The spin of six strongly repelling electrons on a seven-site cluster with 16 bonds

The seven sites have one orbital each, and the 16 bonds are 1–2–…–7, 1–3, 1–6, 1–7, 2–6, 2–7, 3–6, 3–7, 4–6, 4–7 and 5–7. The Hamiltonian is H = −t Σ hᵢⱼ + U Σ nᵢ↑nᵢ↓, where hᵢⱼ = Σσ (c†ᵢσ cⱼσ + h.c.) hops along a bond. Here t = 1, so energies are in units of t.

This finite Hubbard model holds six electrons, and E(S) is its lowest energy with total spin S. Which spin does the ground state have at large U, and from which U on can that be proved?

Each U that suffices for the proof is rounded up, as are bounds marked ≤. Ratios come from the printed numbers.

The one-electron levels are −4.75197, −1.10320, 0.38044, 1 (twice), 1.63718 and 1.83756. The fully polarized state fills the lowest six, for an energy of −1.8376 at any U. There is one hole, and the product of the matrix elements −t is negative around the loop through sites 1, 2 and 3, so Nagaoka's sign condition fails. Let T be the hopping, P project on states with no doubly occupied site, and Q = 1 − P. At U = ∞ only PTP is left.

S | multiplets in P | in Q | lowest of T | lowest of PTP
0 | 35 | 455 | −10.9495 | −2.80778
1 | 63 | 525 | −10.3299 | −2.79563
2 | 35 | 105 | −8.2267 | −2.64814
3 | 7 | 0 | −1.8376 | −1.83756

The singlet wins at U = ∞, and since that state feels no repulsion, its energy E* ≈ −2.80778 is an upper bound at every U. For another spin, let γ be the height of PTP above E*, and κ the depth of T below E*, so that Q(H − E*)Q ≥ U − κ. With B = QTP, the Schur complement shows that this spin lies above E* once U > κ + ‖B(PTP − E*)⁻¹B†‖, and more crudely once U > κ + ‖B‖²/γ. For S = 1 the crude value is about 7.5221 + 26.46/0.01215. Keeping all of QHQ gives the exact U at which the spin passes E*. Each value is rounded up and verified (0.1 s in all), and covers every larger U. S = 3 has no states in Q, and stays above E*.

S | κ | γ | ‖B‖² | U that suffices: crude | with the resolvent | with all of QHQ
1 | 7.5221 | 0.01215 | 26.46 | 2186 | 2039 | 2030
2 | 5.4189 | 0.15964 | 20.00 | 131 | 118 | 112

So the ground state is a singlet for every U ≥ 2030. The crude test asks for 1.08 times that, and the resolvent for 1.00 times. The singlet's own energy is lower at finite U, and an upper bound found at one U holds for all smaller U. Using it in place of E* extends the proof a step at a time.

from U | E(0) ≤ | first other spin to reach it | proved down to U
2030 | −2.8219 | 1 | 939
939 | −2.8383 | 1 | 578
578 | −2.8573 | 1 | 400
400 | −2.8793 | 1 | 295
295 | −2.9047 | 1 | 226
226 | −2.9341 | 1 | 178
178 | −2.9680 | 1 | 143
143 | −3.0068 | 1 | 116

Together these prove S = 0 for all U ≥ 116, where we stop. Uncertified values of E(S) − E*, for the spins that depend on U, are:

U | S = 0 | S = 1 | S = 2
10 | −2.371 | −2.187 | −1.515
20 | −1.325 | −1.163 | −0.714
50 | −0.559 | −0.473 | −0.195
100 | −0.284 | −0.232 | −0.019
200 | −0.143 | −0.111 | 0.070
500 | −0.057 | −0.037 | 0.124
1000 | −0.029 | −0.013 | 0.142

Other electron numbers N < 7 go the same way.

N | E* | other S | κ | γ | ‖B‖² | U with the resolvent | with all of QHQ
2 | −7.7849 (S = 0) | 1 | −1.9297 | 1.9297 | 0.00 | 0 | 0
3 | −7.9790 (S = 1/2) | 3/2 | −2.5043 | 2.5043 | 0.00 | 0 | 0
4 | −7.1823 (S = 0) | 1 | 3.0444 | 0.3523 | 22.55 | 64.3 | 56.6
4 | the same | 2 | −2.7076 | 2.7076 | 0.00 | 0 | 0
5 | −5.2283 (S = 1/2) | 3/2 | 3.9984 | 0.2932 | 22.55 | 79 | 72.3
5 | the same | 5/2 | −1.7536 | 1.7536 | 0.00 | 0 | 0